Which of these steps are valid? Checking proposed lower bounds for the ⁴S° energy of Ti¹⁵⁺

In Ti¹⁵⁺, N = 7 electrons move around a fixed nucleus of charge Z = 22. In atomic units their nonrelativistic Hamiltonian is H = Σ h_i + Σ 1/r_ij, with h = −½∇² − Z/r and the second sum over the 21 pairs. We bound E, the lowest energy with total spin S = 3/2, orbital angular momentum L = 0 and odd parity, in the continuum and not just in a basis set. H conserves those and the z components of S and L, so we fix them all. States and levels of H always mean those of this sector. Working is shown rounded, but the final bounds have been verified in interval arithmetic from the exact integrals. Bounds on E are rounded outwards, and other bounds may be too. Some working uses unrounded values, so its last digits may not match, and a number printed as zero may only be small.

Shells and pairs
The levels of h are −Z²/2n², which is −242 for the K shell (1s) and −60.5 for the L shell (2s and 2p). Call everything orthogonal to them external, or X. There h ≥ −Z²/18 = −26.9. The lowest occupation of the shells is K²L⁵, with a one-electron energy of −(13/8)Z² = −786.5. Its only ⁴S° term comes from the configuration 1s² 2s² 2p³. Call it Φ. Here are the hydrogenic pair states, with the mean number of pairs that Φ has in each.
pair | number | ⟨r₁₂⟩ | ⟨1/r₁₂⟩
1s² ¹S | 1 | 0.09943 | 13.75
1s2s ¹S | 1 | 0.2805 | 5.100
1s2s ³S | 3 | 0.2846 | 4.134
1s2p ¹P° | 3/2 | 0.2322 | 5.717
1s2p ³P° | 9/2 | 0.2446 | 4.966
2s² ¹S | 1 | 0.3848 | 3.309
2s2p ¹P° | 3/2 | 0.3058 | 4.211
2s2p ³P° | 9/2 | 0.4048 | 2.922
2p² ¹S | 0 | 0.3105 | 4.770
2p² ³P | 3 | 0.3281 | 3.609
2p² ¹D | 0 | 0.3211 | 4.073
The pairs 2s² ¹S and 2p² ¹S have the same symmetry. The element between them is 0.08580 for r₁₂.

The upper bound
Summed over the pairs, the repulsion is 13.75 + 5.100 + 3·4.134 + (3/2)·5.717 + (9/2)·4.966 + 3.309 + (3/2)·4.211 + (9/2)·2.922 + 3·3.609 = 95.8, so the hydrogenic state has the energy −690.7. With Z − q in place of Z in its orbitals, it has −(13/8)(Z² − q²) + 4.354(Z − q). That is least at q = 1.34, and gives E ≤ −693.6. Hydrogenic orbitals with the separate charges 21.7 for 1s, 20.2 for 2s and 19.1 for 2p, made orthogonal in order of n, give E ≤ −695.3.

A valid lower bound to start from
Bazley's inequality says that 1/r₁₂ ≥ Π(Π r₁₂ Π)⁻¹Π for any projector Π on pair states. For each pair we may choose Π according to where the other electrons are, since that commutes with everything that acts on the pair. Take Π to project on the KK, KL or LL pair states, whichever makes the number of K electrons 2. The resulting Hamiltonian conserves the occupation of the shells. With two K electrons, each pair within the K and L shells keeps a repulsion of 1/⟨r₁₂⟩. The exception is 2s² ¹S with 2p² ¹S, whose 2 × 2 matrix has to be inverted. That gives them 2.770 and 3.432, with −0.7652 between them. All other pairs keep nothing.

Φ keeps a repulsion of 10.06 + 3.565 + 3·3.513 + (3/2)·4.307 + (9/2)·4.088 + 2.770 + (3/2)·3.271 + (9/2)·2.470 + 3·3.048 = 77.0, which gives an energy of −709.5. Each other occupation that occurs in the sector has a floor under its energy.
occupation | one-electron energy ≥ | lowest term | repulsion kept | floor
K²L⁴X | −752.9 | 1s² 2s² 2p² with 1s² 2p⁴ ³P | 57.2 | −695.7
K²L³X² | −719.3 | 1s² 2s² 2p with 1s² 2p³ ²P° | 40.5 | −678.8
Of the remaining occupations that symmetry doesn't rule out, K²L²X³ has the lowest floor, −658.9.
So −709.6 ≤ E ≤ −695.3. Here, as exercises, are some proposals for other steps that a proof might take. We set them knowing the answers, and any of them may be wrong on purpose. An operator inequality has to hold in every state, so one test function can refute it, but only an argument can confirm it.

Proposal 1
Carry our bound over to the same term of Ni²¹⁺ by scaling, which gives −709.6·(28/22)² = −1149.5.
Check: With lengths in units of 1/Z, H/Z² is a fixed one-electron operator plus 1/Z times the repulsion. So E/Z² can only fall as Z rises, and a lower bound on it carries over to smaller charges only. A trial state for Ni²¹⁺, with the charges 27.6 for 1s, 26.2 for 2s and 25.1 for 2p, made orthogonal in order of n, has the energy −1156.7. So the step is false.

Proposal 2
Turn a pair term into a one-electron term. If there are n L electrons, the number of pairs among them is at least 4n − 9.5.
Check: There are n(n − 1)/2 pairs. In Φ that is 10, against 10.5. Completing the square for any real n would need the constant 4.5²/2 = 10.125. But n is a whole number, and 4n − n(n − 1)/2 is then at most 10, which it reaches at n = 4. So the step is false.

Proposal 3
Raise the floor under external d electrons. Count the d orbitals χ with radial part r² exp(−4r) along with the K and L shells. Then every d orbital orthogonal to all of these has ⟨h⟩ ≥ −17.9.
Check: χ has the weight 0.531 in 3d, at −26.9, and 0.464 in 4d, at −15.1. The combination of those two that is orthogonal to χ has ⟨h⟩ = −(0.464·26.9 + 0.531·15.1)/0.995 = −20.6. So the step is false. In the other direction, an orbital orthogonal to χ has a weight of at most 1 − 0.531 in 3d, and the rest is at −15.1 or above. So ⟨h⟩ ≥ −20.7 is valid.

Proposal 4
For the pair state ψ = 2s2p ¹P°, use 1/r₁₂ ≥ w|ψ⟩⟨ψ| with w = ⟨1/r₁₂⟩³/⟨1/r₁₂²⟩.
Check: Here w = 4.211³/28.23 = 2.64. The sharpest test is the function f = r₁₂ψ, for which the left side is ⟨f|1/r₁₂|f⟩ = ⟨r₁₂⟩ = 0.306 and the right side is w⟨r₁₂⟩² = 0.247. So the step is valid, and follows from Bazley's inequality, which keeps 1/0.3058 = 3.27.

Proposal 5
Bound the repulsion from above by the kinetic energy, so as to control a term of the wrong sign. For triplet pairs such as 2s2p ³P°, use 1/r₁₂ ≤ 0.036(−½∇₁² − ½∇₂²) + 1.9.
Check: In that state the two sides are 2.92 and 6.26. The pair's kinetic energy is that of its centre of mass, which can be as small as we like, plus −∇² in the relative position. A triplet's relative motion has odd angular momentum, at least l = 1. So we need the lowest such level of the hydrogenic operator −0.036∇² − 1/r, which is −1/(16·0.036) = −1.74, to be at least −1.9. The step is valid.

Proposal 6
Give both ψ = 1s2p ¹P° and the excited pair ψ′ = 1s3p ¹P° some repulsion, with 1/r₁₂ ≥ 4.03|ψ⟩⟨ψ| + 1.4|ψ′⟩⟨ψ′|.
Check: The mean distances are 0.2322 and 0.5719, whose inverses are 4.31 and 1.75, so each term would be valid alone. But the two states have the same symmetry, and r₁₂ has an element of size 0.0805 between them. The sum is valid exactly if the 2 × 2 matrix of r₁₂ is at most diag(1/4.03, 1/1.4). The diagonal margins are 0.0159 and 0.142, and their geometric mean, 0.0476, has to be at least that element. So the step is false. The second coefficient would have to come down to 1/(0.5719 + 0.0805²/0.0159) = 1.02.

Proposal 7
The same floors, taken over all terms, show that the ground-state energy of Ti¹⁶⁺ is at least −668.9. Another electron only adds repulsion, so E is at least that too.
Check: It adds attraction as well. Our trial state has −695.3, which is lower, so the step is false. For ground states the inequality runs the other way, since the new electron can go to infinity.

Proposal 8
Use a mean field. Let σ be 1/2 of the spherically averaged density of Φ, and U its potential. Since Coulomb energies are positive, Σ 1/r_ij ≥ Σ U(r_i) − ½∫σU.
Check: The whole density has the classical energy J = 124. So in Φ the right side has the mean (2·1/2 − 1/4)J = 93.0, and the left side 95.8. That looks fine. But put one electron at the nucleus, where U = 35.8, and the others far away and far apart. The left side tends to 0, and the right side to 35.8 − 31.0 = 4.75. So the step is false. The positive quantity includes each electron's energy with itself, which is infinite for a point. Onsager's repair spreads each electron over a sphere of radius a, averages U over it, and subtracts N/2a.